Weighted clusters for the spin-1/2 Heisenberg model on a modulated simple cubic lattice, J = (0.3, 0.8, 1, 0.5)

Spins 1/2 sit on an infinite simple cubic lattice with a periodic pattern of couplings. Its 3D cell has three sites (A1, A2, B), and A1(1,0,0) is A1 shifted by (1,0,0) cells. Each cell's nine bonds form four symmetry classes:
class 1, J₁ = 0.3: A1–A1(1,0,0), A2–A2(1,0,0) (making chains)
class 2, J₂ = 0.8: B–B(1,0,0) (making chains)
class 3, J₃ = 1: A1–B, A1–B(0,−1,0), A2–B(0,0,1), A2–B(0,1,1) (making one-dimensional strands)
class 4, J₄ = 0.5: A1–A2, A1–A2(0,−1,0) (making chains)
H = Σ J Sᵢ·Sⱼ counts each bond once, with ħ = 1. Bound the ground-state energy per site, e.

Bounds are rounded outwards (lower ones down, upper ones up). Unless stated otherwise, gaps and percentages come from the printed numbers.

Let c₁, c₂, c₃, c₄ be the means of ⟨S·S⟩ over each class. Then e = 0.2 c₁ + (4/15)c₂ + (4/3)c₃ + (1/3)c₄. Adding angular momenta shows 4c₃ ≥ −3/2 on a four-arm star (B, A1, A1(0,1,0), A2(0,0,−1), A2(0,−1,−1)), 2c₃ + 2c₄ ≥ −3/2 on a four-arm star (A1, A2, B, A2(0,−1,0), B(0,−1,0)), 2c₁ + 2c₃ + 2c₄ ≥ −2 on a six-arm star (A1, A2, B, A1(1,0,0), A1(−1,0,0), A2(0,−1,0), B(0,−1,0)) and 2c₂ + 4c₃ ≥ −2 on a six-arm star (B, A1, A1(0,1,0), A2(0,0,−1), B(1,0,0), B(−1,0,0), A2(0,−1,−1)). Multiplying by 7/60, 1/15, 0.1 and 2/15 and summing gives e ≥ −0.7417.

Any state bounds e from above. These repeat a unit along the given cell vectors, perhaps with commuting or disjoint gates on top, so that interval arithmetic can evaluate them on the infinite lattice.
optimized unit | repeated by | e ≤
six unentangled spins | (2,0,0) (1,0,−1) (0,1,0) | −0.5333
six spins with 18 commuting gates exp(−iθSᶻSᶻ), one a bond, in local axes | (2,0,0) (1,0,−1) (0,1,0) | −0.6411
two 12-site clusters | (2,1,0) (1,−1,1) (1,−2,−1) | −0.6123
one 12-site cluster joined by three 4-site gates | (2,1,0) (1,0,1) (1,−1,−1) | −0.6391

For Anderson's cluster bound, spread one cell's total couplings, 0.6 for c₁, 0.8 for c₂, 4 for c₃ and 1 for c₄, over the matching terms in a cluster, to make an operator W. Averaged over its symmetry copies, ⟨W⟩ = 3e in the ground state, so e ≥ λ/3 for its lowest eigenvalue λ. The weights can be tuned, and other terms added with weights that cancel over equivalent places, since neither changes that average. These are five of 38 clusters tried with tuned weights, each the best trade-off of bound and simplicity in its size range, except IV, picked as a weaker contrast:
I, a square with four of its 16 neighbours: A1, B, B(1,0,0), A1(1,0,0), A2, A2(1,0,0), B(0,−1,0), B(1,−1,0)
II, a class-3 bond with eight of its ten neighbours: A1, B, A1(0,1,0), A2, A2(0,−1,−1), A1(1,0,0), A1(−1,0,0), B(1,0,0), B(−1,0,0), A2(0,0,−1)
III, a class-3 bond with its ten neighbours and one further site: A1, B, A1(0,1,0), A2, A2(0,−1,−1), B(0,−1,0), A1(1,0,0), A1(−1,0,0), B(1,0,0), B(−1,0,0), A2(0,−1,0), A2(0,0,−1), A1(0,−1,0)
IV, B with its six neighbours and six further sites: B, B(1,0,0), B(−1,0,0), A1, A1(0,1,0), A2(0,0,−1), A2(0,−1,−1), A2, A1(0,0,−1), A2(1,0,0), A2(−1,0,0), A1(1,0,−1), A1(−1,0,−1)
V, a class-2 bond with its ten neighbours and four further sites: B, B(1,0,0), B(−1,0,0), B(2,0,0), A1, A1(1,0,0), A1(0,1,0), A2(0,0,−1), A1(1,1,0), A2(1,0,−1), A2(0,−1,−1), A2(1,−1,−1), A2, A1(0,0,−1), A2(1,0,0), A1(1,0,−1)

The table has certified lower bounds on e, with the number of free weights in brackets. The gap is from a row's best bound to the best trial state's energy, relative to that energy's magnitude, 0.6411.
cluster | sites | bonds by class | equal weights | tuned weights | added pair terms | added four-site terms | gap | seconds
I | 8 | 2+2+4+2 | −0.8906 | −0.8415 (3) | −0.8415 (4) | −0.8415 (14) | 31% | 0.3
II | 10 | 2+2+6+2 | −0.8596 | −0.7532 (5) | −0.7450 (13) | −0.7448 (87) | 16% | 1
III | 13 | 2+2+9+4 | −0.8148 | −0.7171 (10) | −0.7101 (30) | not run | 11% | 3
IV | 13 | 4+2+4+4 | −0.7359 | none free | −0.7319 (3) | −0.7319 (11) | 14% | 0.9
V | 16 | 6+3+8+8 | −0.7367 | −0.7340 (2) | −0.7316 (4) | not run | 14% | 12
On III, tuned weights close 56% of the gap from −0.8148 and added pair terms 4.0%. The 13 sites of III beat the 16 of V by 0.0215.

Number the sites of III from 1 to 13. Each row's terms share its weight evenly.
for | terms | equal weight | mean in a ground state of that W | tuned weight
c₁ | 1–7, 1–8 | 0.6 | −0.242 | 0.6
c₂ | 2–9, 2–10 | 0.8 | −0.236 | 0.8
c₃ | 1–2 | 4/9 | −0.311 | 1.19
c₃ | 1–6 | 4/9 | −0.328 | 0.54
c₃ | 2–3 | 4/9 | −0.307 | 0.69
c₃ | 2–5 | 4/9 | −0.329 | 0.71
c₃ | 2–12 | 4/9 | −0.361 | 0.69
c₃ | 5–6 | 4/9 | −0.460 | 0.09
c₃ | 6–13 | 4/9 | −0.393 | 0.07
c₃ | 7–9, 8–10 | 8/9 | −0.645 | 0.02
c₄ | 1–4 | 0.25 | −0.293 | 0.46
c₄ | 1–11 | 0.25 | −0.314 | 0.48
c₄ | 3–4 | 0.25 | −0.573 | 0.03
c₄ | 11–13 | 0.25 | −0.541 | 0.03
Equal weights let c₃ be −0.645 on 7–9 but −0.307 on the equivalent 2–3. Tuning gives these two terms the weights 0.010 and 0.69, and both means become −0.355 in a mixture of the tuned W's lowest states. For total Sᶻ = 1/2, 3/2, 5/2, 7/2, 9/2, W's lowest levels are −2.1511, −2.1152, −2.0504, −1.9449, −1.7690, and no other sector goes below the least of them. With these rounded weights, interval Cholesky factorization proves W ≥ −2.1511, so e ≥ −0.7171.

That optimum still tells apart operators that the lattice makes equivalent. Added terms equalize the sets (a), (b) and (c) in turn, each the best of up to four tried, using ten of the 20 further free weights.
set | added terms | mean just before its turn | weight
(a) | S·S on 2–13 | −0.185 | 0.16
(a) | S·S on 3–6 | −0.284 | −0.11
(a) | S·S on 6–12 | −0.287 | −0.05
(b) | S·S on 1–3 | 0.235 | −0.25
(b) | S·S on 1–13 | 0.232 | −0.25
(b) | S·S on 4–11 | 0.249 | 0.29
(b) | S·S on 5–12 | 0.242 | 0.21
(c) | S·S on 1–9, 1–10 | 0.236 | −0.39
(c) | S·S on 2–7, 2–8 | 0.240 | −0.15
(c) | S·S on 3–9, 3–10 | 0.241 | 0.22
(c) | S·S on 5–9, 5–10 | 0.243 | 0.27
(c) | S·S on 6–7, 6–8 | 0.241 | −0.08
(c) | S·S on 9–12, 10–12 | 0.242 | 0.13
The 14 earlier weights are now 0.6, 0.8, 1.25, 0.56, 0.69, 0.7, 0.72, 0.03, 0.02, 0.03, 0.49, 0.5, 0, 0.01. With this rounding, W ≥ −2.1323, so e ≥ −0.7108, a gain of 0.0063. With unrounded weights, the three steps bring 58%, 29% and 13% of the gain. The table's −0.7101 comes from a separate certificate, with all 30 free weights tuned to seven decimals.

The best lower bound is the table's entry for III with added pair terms, whose certificate isn't printed. So −0.7101 ≤ e ≤ −0.6411, which is 0.1078 to 0.1768 below the unentangled state's −0.5333. Quantum Monte Carlo on 960 sites at temperature 1/40 gives an uncertified −0.6554 ± 0.0001, 79% of the way from the lower bound to the upper.
uncertified mean | optimum of cluster III | best trial state | difference × coefficient in e
c₁ | −0.2944 | −0.2488 | 0.0091
c₂ | −0.2685 | −0.2545 | 0.0037
c₃ | −0.3516 | −0.3225 | 0.0388
c₄ | −0.3322 | −0.2806 | 0.0172
The last column adds up to 0.0688, which differs from cluster III's gap of 0.0690 owing to rounding.

Retuning cluster III, without added terms, at other values of J₁ gives these bounds, beside its uncertified means:
J₁ | e ≥ | c₁ | c₂ | c₃ | c₄
−0.3 | −0.6614 | 0.08 | −0.19 | −0.35 | −0.37
−0.1 | −0.6591 | −0.07 | −0.24 | −0.36 | −0.38
0.1 | −0.6821 | −0.23 | −0.26 | −0.36 | −0.37
0.5 | −0.7576 | −0.32 | −0.28 | −0.35 | −0.32
0.7 | −0.8019 | −0.34 | −0.29 | −0.35 | −0.30
1.1 | −0.8982 | −0.38 | −0.32 | −0.34 | −0.27
Used as a trial state at another J₁, the original ground state has energy e + ((2/3)c₁)(J₁ − 0.3), which can't be below that row's bound. Since e ≤ −0.6411, J₁ = 1.1 gives c₁ ≥ (−0.8982 + 0.6411)/(8/15) ≥ −0.483 and J₁ = −0.3 gives c₁ ≤ (−0.6614 + 0.6411)/(−0.4) ≤ 0.051.